Casimir bounds for a Heisenberg magnet on a graph of eleven sites and twelve bonds

Site i has spin sᵢ and spin vector Sᵢ (ħ = 1). Enclose the lowest eigenvalue E₀ of
  (a) H = 2S₁·S₂ + 3S₁·S₃ + 3S₂·S₄ + S₃·S₅ + 2S₄·S₆ + 2S₄·S₇ + 3S₅·S₇ + S₆·S₈ + 3S₇·S₉ + 3S₈·S₁₀ + S₉·S₁₀ + 2S₉·S₁₁, with spin 1/2 on sites 1, 3, 4, 6, 10 and 11; 5/2 on sites 2, 5, 7, 8 and 9
  (b) H = S₁·S₂ + 5S₁·S₃ + 4S₂·S₄ + 5S₃·S₅ + 4S₄·S₆ + S₄·S₇ + 4S₅·S₇ + S₆·S₈ + S₇·S₉ + 5S₈·S₁₀ + 4S₉·S₁₀ + 5S₉·S₁₁, with spin 1/2 on sites 1, 3, 4, 6, 9 and 10; 1 on sites 2, 5, 7, 8 and 11
  (c) H = −S₁·S₂ − S₁·S₃ − S₂·S₄ − S₃·S₅ + 3S₄·S₆ − S₄·S₇ + 3S₅·S₇ + S₆·S₈ − S₇·S₉ − S₈·S₁₀ + S₉·S₁₀ + 3S₉·S₁₁, with all spins 1/2

Bounds are rounded outwards (lower ones down, upper ones up). Percentages come from the rounded numbers as printed.

(a) Giving each term its own lowest eigenvalue, E₀ ≥ −165/2. Larger blocks can do better, and the addition of angular momenta solves some of them.

If the spins of two groups of sites add up to p ≥ q, the scalar product of their spin vectors is at least −q(p + 1). Allowing stars (a site with some of its neighbours), write H as the sum of the left sides in
  S₂·S₄ ≥ −(1/2)·(7/2) = −7/4
  S₈·S₁₀ ≥ −7/4
  2S₉·S₁₁ ≥ −2·(1/2)·(7/2) = −7/2
  2S₁·(S₂ + S₃) ≥ −2·(1/2)·4 = −4
  S₃·(S₁ + S₅) ≥ −(1/2)·4 = −2
  2S₄·(S₂ + S₆) ≥ −4
  S₇·(S₅ + S₉) ≥ −(5/2)·6 = −15
  2S₇·(S₄ + S₅ + S₉) ≥ −2·(5/2)·(13/2) = −65/2
  S₈·(S₆ + S₁₀) ≥ −1·(7/2) = −7/2
  S₁₀·(S₈ + S₉) ≥ −(1/2)·6 = −3
The shared terms add up: 1 + 2 = 3 for S₂·S₄, S₅·S₇, S₇·S₉; 1 + 1 + 1 = 3 for S₈·S₁₀; 2 + 1 = 3 for S₁·S₃. So E₀ ≥ −71.

For an upper bound, take the state with
  S₂ + S₃ (spin 3) and S₁ + S₄ (spin 1) coupled to spin 2 down, with scalar product −4 and ⟨S₁ᶻ⟩ = ⟨S₄ᶻ⟩ = 1/3, ⟨S₂ᶻ⟩ = −20/9, ⟨S₃ᶻ⟩ = −4/9
  S₆ + S₁₀ (spin 1) and S₈ coupled to spin 3/2 up, with scalar product −7/2 and ⟨S₆ᶻ⟩ = ⟨S₁₀ᶻ⟩ = −3/10, ⟨S₈ᶻ⟩ = 21/10
  S₇ + S₁₁ (spin 3) and S₅ + S₉ (spin 5) coupled to spin 2 up, with scalar product −18 and ⟨S₅ᶻ⟩ = ⟨S₉ᶻ⟩ = 2, ⟨S₇ᶻ⟩ = −5/3, ⟨S₁₁ᶻ⟩ = −1/3
In a group of sites at its largest spin p, Sᵢ acts as sᵢ/p times the group's spin, and an inner bond gives sᵢsⱼ. The moments follow from a rule: if spins p and q are coupled to total spin S with Sᶻ = S, the first has the mean z component [S(S+1) + p(p+1) − q(q+1)]/(2S + 2). A bond between separate factors of the state gives ⟨Sᵢᶻ⟩⟨Sⱼᶻ⟩. This gives ⟨H⟩ = 2·(−5/3) + 3·(−1/3) + 3·(−5/3) + (−4/9)·2 + 2·(1/3)·(−3/10) + 2·(1/3)·(−5/3) + 3·(−15/2) − 7/4 + 3·(−15/2) + 3·(−7/4) + 2·(−3/10) + 2·(−3/2) = −1007/15 ≤ −67.1333.

Hence −71 ≤ E₀ ≤ −67.1333, a gap of 5.8% of the trial energy's depth below the spectrum's mean (at 0).

(b) Term by term, E₀ ≥ −163/4.

Allowing stars, write H as the sum of the left sides in
  3S₁·S₃ ≥ −3·(1/2)·(3/2) = −9/4
  S₈·S₁₀ ≥ −(1/2)·2 = −1
  4S₉·S₁₁ ≥ −4·(1/2)·2 = −4
  S₁·(S₂ + S₃) ≥ −(1/2)·(5/2) = −5/4
  S₃·(S₁ + S₅) ≥ −5/4
  3S₄·(S₂ + S₆) ≥ −3·(1/2)·(5/2) = −15/4
  S₄·(S₂ + S₆ + S₇) ≥ −7/4
  4S₅·(S₃ + S₇) ≥ −4·1·(5/2) = −10
  S₈·(S₆ + S₁₀) ≥ −1·2 = −2
  S₉·(S₇ + S₁₀ + S₁₁) ≥ −7/4
  3S₁₀·(S₈ + S₉) ≥ −15/4
Here 3 + 1 + 1 = 5 for S₁·S₃; 1 + 1 + 3 = 5 for S₈·S₁₀; 4 + 1 = 5 for S₉·S₁₁; 1 + 4 = 5 for S₃·S₅; 3 + 1 = 4 for S₂·S₄, S₄·S₆; 1 + 3 = 4 for S₉·S₁₀. So E₀ ≥ −131/4 = −32.75.

For an upper bound, take the state with
  S₁ + S₅ (spin 3/2) and S₃ + S₇ (spin 3/2) coupled to spin 0, with scalar product −15/4
  S₂ + S₆ (spin 3/2) and S₄ coupled to spin 1 up, with scalar product −5/4 and ⟨S₂ᶻ⟩ = 5/6, ⟨S₄ᶻ⟩ = −1/4, ⟨S₆ᶻ⟩ = 5/12
  S₈ and S₁₀ coupled to spin 1/2 down, with scalar product −1 and ⟨S₈ᶻ⟩ = −2/3, ⟨S₁₀ᶻ⟩ = 1/6
  S₉ and S₁₁ coupled to spin 1/2 up, with scalar product −1 and ⟨S₉ᶻ⟩ = −1/6, ⟨S₁₁ᶻ⟩ = 2/3
This gives ⟨H⟩ = 5·(−5/12) + 4·(−5/6) + 5·(−5/6) + 4·(−5/12) + 4·(−5/3) + (5/12)·(−2/3) + 5·(−1) + 4·(−1/6)·(1/6) + 5·(−1) = −1019/36 ≤ −28.3055.

Hence −32.75 ≤ E₀ ≤ −28.3055, a gap of 16% of the trial energy's depth below the spectrum's mean (at 0). Numerically (uncertified) E₀ ≈ −29.8089, so the lower bound has 66% of the slack.

(c) Term by term, E₀ ≥ −10.

Allowing stars, write H as the sum of the left sides in
  −S₁·S₂ ≥ −1/4
  −S₁·S₃ ≥ −1/4
  −S₂·S₄ ≥ −1/4
  −S₃·S₅ ≥ −1/4
  −S₄·S₇ ≥ −1/4
  −S₇·S₉ ≥ −1/4
  −S₈·S₁₀ ≥ −1/4
  2S₄·S₆ ≥ −2·(1/2)·(3/2) = −3/2
  3S₅·S₇ ≥ −9/4
  2S₉·S₁₁ ≥ −3/2
  S₆·(S₄ + S₈) ≥ −1
  S₉·(S₁₀ + S₁₁) ≥ −1
Here 2 + 1 = 3 for S₄·S₆, S₉·S₁₁. So E₀ ≥ −9.

For an upper bound, take the state with
  the singlets S₄·S₆ = S₅·S₇ = S₉·S₁₁ = −3/4
  S₁ᶻ = S₁₀ᶻ = S₂ᶻ = S₃ᶻ = S₈ᶻ = 1/2
This gives ⟨H⟩ = −(1/2)·(1/2) − (1/2)·(1/2) + 3·(−3/4) + 3·(−3/4) − (1/2)·(1/2) + 3·(−3/4) = −15/2 = −7.5.

Hence −9 ≤ E₀ ≤ −7.5, a gap of 20% of the trial energy's depth below the spectrum's mean (at 0). Numerically E₀ ≈ −7.8223, so the lower bound has 79% of the slack.